Exactly solvable pieces for the spin-2 Heisenberg model on the tetragonal lattice, J = (1, 1/2)

Spins 2 sit on the infinite tetragonal lattice (square layers in a simple stack). Its 3D cell has one site (A), and A(1,0,0) is A shifted by (1,0,0) cells. Each cell's three bonds form two symmetry classes:
class 1, J₁ = 1: A–A(1,0,0), A–A(0,1,0) (in a layer, making sheets)
class 2, J₂ = 1/2: A–A(0,0,1) (between layers, making chains)
H = Σ J Sᵢ·Sⱼ counts each bond once, with ħ = 1. Bound the ground-state energy per site, e.

Decimal bounds are rounded outwards (lower ones down, upper ones up). Gaps and percentages come from the printed numbers.

Let cₖ be the mean of ⟨S·S⟩ over class k. The classes have 2 and 1 bonds per site, so e = 2c₁ + (1/2)c₂. An operator inequality on a small piece, averaged over its symmetry copies, constrains c₁ and c₂ in any state. Minimizing e under such constraints gives a lower bound. A piece's sites are numbered as listed, and a sum of spins shares its letter with its quantum number.

Single bonds allow −6 ≤ c₁, c₂ ≤ 4, so e ≥ −15, with the optimum c = (−6, −6).

Stars.
(a) On the four-arm star {A, A(1,0,0), A(−1,0,0), A(0,1,0), A(0,−1,0)}, K = S₂+S₃+S₄+S₅ and T = S₁+K give S₁·K = (1/2)T(T+1) − (1/2)K(K+1) − 3, with minimum −18 at (K, T) = (8, 6) (next −16 at (7, 5), then −14 at (6, 4)). Its four bonds of class 1 give 4c₁ ≥ −18, which the last optimum's −24 violates.
(b) On the six-arm star {A, A(1,0,0), A(−1,0,0), A(0,1,0), A(0,−1,0), A(0,0,1), A(0,0,−1)}, K = S₂+…+S₇ and T = S₁+K give S₁·K = (1/2)T(T+1) − (1/2)K(K+1) − 3, with minimum −26 at (K, T) = (12, 10) (next −24 at (11, 9), then −22 at (10, 8)). Its bonds 1–2, 1–3, 1–4, 1–5 (class 1) and 1–6, 1–7 (class 2) give 4c₁ + 2c₂ ≥ −26, which the last optimum's −36 violates.
By (a) and (b), e = (1/4)(4c₁) + (1/4)(4c₁ + 2c₂) ≥ −9/2 − 13/2 = −11, now at c = (−9/2, −4).

Complete multipartite pieces.
(c) On the square {A, A(1,1,0), A(1,0,0), A(0,1,0)} (opposite corners first), K = S₁+S₂, L = S₃+S₄ and T = K+L give K·L = (1/2)T(T+1) − (1/2)L(L+1) − (1/2)K(K+1), with minimum −20 at (K, L, T) = (4, 4, 0) (next −19 at (4, 4, 1)). Its four bonds of class 1 give 4c₁ ≥ −20, which the last optimum's −18 satisfies.
They gain nothing, as c = (−9/2, −4) still satisfies both inequalities kept for these pieces. The other is 2c₁ + 2c₂ ≥ −20, from equal weights on the square {A, A(1,0,1), A(1,0,0), A(0,0,1)} (opposite corners first).

Trial states give upper bounds.
Put A up, reversing with each step along the first, second or third axis. Then 2 of 2 and 1 of 1 bonds are antiparallel, so c = (−4, −4) and e ≤ −10.
On each antiparallel bond, with i up and j down, now apply exp(−2iθ SˣᵢSʸⱼ), and write s = sin θ, u = cos θ. These gates commute, and a partner of spin S shortens a site's mean spin by u^(2S). Summing 2S over a site's partners gives m = 24. With g = uᵐ⁻¹, a gated bond's ⟨S·S⟩ is multiplied by gᵢgⱼ + s(gᵢ + gⱼ):
  c₁ = −4u⁴⁶ − 8su²³
  c₂ = −4u⁴⁶ − 8su²³
At s = 0.04, c ≈ (−4.16952, −4.16952) and e ≤ −10.4238.

Each row keeps the pieces above it, except in the last column. Gaps run from the exact fractions above to the −10.4238 of the gated state, relative to its magnitude.
pieces added | inequalities kept for these pieces (the strongest for each left side) | e ≥ | gap | e ≥ from these and single bonds
single bonds | 4 | −15.0000 | 44% | −15.0000
stars | 6 | −11.0000 | 5.5% | −11.0000
complete multipartite pieces | 2 | −11.0000 | 5.5% | −12.5000
The last column also rests on:
  for complete multipartite pieces, e = (3/8)(4c₁) + (1/4)(2c₁ + 2c₂) ≥ −15/2 − 5 = −25/2
Of the inequalities kept in all rows together, four aren't printed above, as no bound in the table needs them.

So −11.0000 ≤ e ≤ −10.4238. The gated state leaves slack 1.3219 in (a) and 0.9829 in (b). Multiplied by 1/4 and 1/4, that is 57% and 43% of the gap of 0.5762. With e ≤ −10.4238, single bonds and the lettered inequalities force −4.500 ≤ c₁ ≤ −3.923; −5.153 ≤ c₂ ≤ −2.847.

Varying J₂ alone also uses:
  2c₁ + 2c₂ ≥ −18, from equal weights on the four-arm star {A, A(1,0,0), A(−1,0,0), A(0,0,1), A(0,0,−1)}
The bound is then a broken line:
J₂ | optimal c | e ≥
0 to 1 | (−9/2, −4) | −9 − 4J₂
1 to 2 | (−4, −5) | −8 − 5J₂